A correlation in the three-state Potts model with couplings of both signs on the honeycomb lattice with two types of bond

The infinite honeycomb lattice has sites A and B in each cell (x,y). With a bare letter meaning cell 0, the bonds of type 1 are the translates of A–B and A–B(−1,0); those of type 2 are the translates of A–B(0,−1). Each site has one of the colours a, b, c, and δᵢⱼ is 1 for equal colours and 0 otherwise. The Boltzmann weight has a factor (2/5)^δᵢⱼ for each bond of type 1 and 2^δᵢⱼ for each bond of type 2. Bound ⟨δᵢⱼ⟩ on sites A and B(−1,0), averaged over the lattice's symmetries, in any periodic Gibbs state.

Bounds are rounded outwards (lower ones down, upper ones up), and the gaps between them come from the printed numbers.

Averaging over lattice symmetries and permuting the colours keeps a state Gibbs. In a Gibbs state any finite set of free sites has Boltzmann probabilities given its boundary (the Dobrushin–Lanford–Ruelle equations), but the boundary's distribution is unknown. So any quantity's average lies between its least and greatest conditional mean, and terms that average to zero by symmetry may be added to it first. The tables give these conditional means, with one boundary state for each distinct row of means, and in each ⟨X⟩ is the wanted average.

Let site 0 = A be free, with the boundary 1 = B, 2 = B(−1,0), 3 = B(0,−1). Take X = (δ₀₁ + δ₀₂)/2.
boundary | odds a:b:c | X
aaa | 8:25:25 | 4/29
aab | 4:50:25 | 4/79
aba | 4:2:5 | 3/11
abc | 1:1:5 | 1/7
X is least at aab, so ⟨X⟩ ≥ 4/79. X is greatest at aba, so ⟨X⟩ ≤ 3/11.

Let sites 0 = B(−1,0) and 1 = A be free, with the boundary 2 = A(−1,0), 3 = A(−1,1), 4 = B, 5 = B(0,−1). Take X = δ₀₁ and Y = (δ₀₂ + δ₁₄)/2. By symmetry ⟨X⟩ = ⟨Y⟩.
boundary | X | Y | X + (3/7)(X − Y) | X − (1/3)(X − Y)
aaaa | 66/391 | 116/391 | 0.114 | 0.211
aaab | 166/941 | 216/941 | 0.154 | 0.194
aaba | 30/193 | 33/193 | 0.149 | 0.161
aabb | 26/157 | 44/157 | 0.116 | 0.204
aabc | 16/95 | 39/190 | 0.153 | 0.181
abab | 129/529 | 79/529 | 0.284 | 337/1587
abac | 0.18358 | 0.13945 | 0.202 | 0.169
abba | 13/125 | 11/125 | 97/875 | 0.099
abbc | 32/241 | 25/241 | 0.145 | 0.123
abcb | 48/217 | 4/31 | 0.261 | 0.190
X + (3/7)(X − Y) is least at abba, so ⟨X⟩ ≥ 97/875. X − (1/3)(X − Y) is greatest at abab, so ⟨X⟩ ≤ 337/1587.

Let sites 0 = A, 1 = B and 2 = A(1,0) be free, with the boundary 3 = B(−1,0), 4 = B(0,−1), 5 = A(0,1), 6 = B(1,0), 7 = B(1,−1). Take X = (δ₀₁ + δ₁₂)/2, Y = (δ₀₅ + δ₂₅)/2, V = (δ₁₄ + δ₁₇)/2 and W = (δ₃₄ + δ₆₇)/2. By symmetry ⟨Y⟩ = ⟨V⟩ and ⟨Y⟩ = ⟨W⟩.
boundary | X | Y | V | W | X − (8/35)(Y − V) + (1/31)(Y − W) | X − (1/113)(Y − V) − (1/91)(Y − W)
aaaaa | 0.159 | 0.245 | 0.527 | 1 | 0.199 | 0.170
aaaab | 0.144 | 0.166 | 0.380 | 1/2 | 0.182 | 0.150
aaaba | 0.18731 | 0.40069 | 116/265 | 1/2 | 0.193 | 0.18873
aaabb | 0.165 | 0.280 | 87/229 | 1 | 0.165 | 0.174
aaabc | 0.1595 | 0.2489 | 0.3597 | 1/2 | 0.177 | 0.163
aabaa | 0.1699 | 0.3155 | 0.2704 | 1 | 0.138 | 0.177
aabab | 0.187 | 0.438 | 0.367 | 1/2 | 0.169 | 0.187
aabac | 0.164 | 0.283 | 0.248 | 1/2 | 0.149 | 0.166
aabba | 0.155 | 0.199 | 29/143 | 1/2 | 0.146 | 0.158
aabbc | 0.1525 | 0.1989 | 0.2246 | 1/2 | 0.149 | 0.156
aabca | 0.1677 | 0.2847 | 58/277 | 1/2 | 0.144 | 0.169
aabcb | 0.1885 | 0.4384 | 0.3497 | 1/2 | 0.166 | 0.188
aabcc | 0.171 | 0.316 | 29/113 | 1 | 0.135 | 0.178
abaab | 0.11917 | 0.09222 | 0.14823 | 0 | 0.13495 | 0.119
abaac | 0.128 | 0.093 | 0.191 | 0 | 0.153 | 0.128
ababa | 40/211 | 0.316 | 0.363 | 0 | 0.211 | 0.187
ababc | 0.153 | 0.172 | 0.213 | 0 | 0.168 | 0.151
abaca | 0.183 | 0.314 | 0.347 | 0 | 0.201 | 0.180
abacb | 0.138 | 0.168 | 0.154 | 0 | 0.140 | 0.136
abbab | 0.187 | 0.561 | 0.352 | 0 | 0.157 | 0.179
abbac | 0.182 | 0.403 | 0.325 | 0 | 0.177 | 0.177
abbca | 0.193 | 0.408 | 0.343 | 0 | 0.191 | 0.188
abbcb | 0.191 | 0.564 | 0.354 | 0 | 0.161 | 0.183
abcab | 0.148 | 0.249 | 0.159 | 0 | 0.135 | 0.144
abcba | 0.173 | 0.257 | 0.235 | 0 | 0.176 | 0.170
X − (8/35)(Y − V) + (1/31)(Y − W) is least at abaab, so ⟨X⟩ ≥ 0.1349. X − (1/113)(Y − V) − (1/91)(Y − W) is greatest at aaaba, so ⟨X⟩ ≤ 0.1888.

Using every such identity gives a linear program for the boundary states' probabilities. Each row below adds one set of free sites, which replaces any that it contains. Gaps are relative to |⟨δᵢⱼ⟩ − 1/3|, the distance from random states, which is 0.169 at the last row's midpoint.
region added | unknowns | ⟨δᵢⱼ⟩ ≥ | ⟨δᵢⱼ⟩ ≤ | gap | time
each single site | 4 | 0.050 | 0.273 | 132% | <0.01 s
B(−1,0), A | 10 | 0.111 | 0.212 | 60% | <0.01 s
B(0,−1), A | 18 | 0.111 | 0.209 | 58% | 0.01 s
A, B, A(1,0) | 33 | 0.142 | 0.186 | 26% | 0.02 s
A, B, A(0,1) | 66 | 0.149 | 0.182 | 20% | 0.06 s
B(−1,0), A, B, A(1,0) | 111 | 0.153 | 0.176 | 14% | 0.1 s
B(−1,0), A, B, B(−1,1), A(0,1) | 192 | 0.157 | 0.172 | 8.9% | 0.9 s
B(0,−1), A(1,−1), B(1,−1), A, B, A(1,0) | 114 | 0.157 | 0.172 | 8.9% | 0.5 s

In row 6, the range is [0.133, 0.218] from one region and its own symmetries alone, the same with identities between single sites and [0.153, 0.178] with those between pairs. With the weight (2/5)^(δᵢⱼ) changed to w^(δᵢⱼ), row 6 gives [0.060, 0.089] at w = 1/6, [0.094, 0.123] at w = 1/4, [0.223, 0.237] at w = 3/5 and [0.268, 0.276] at w = 3/4.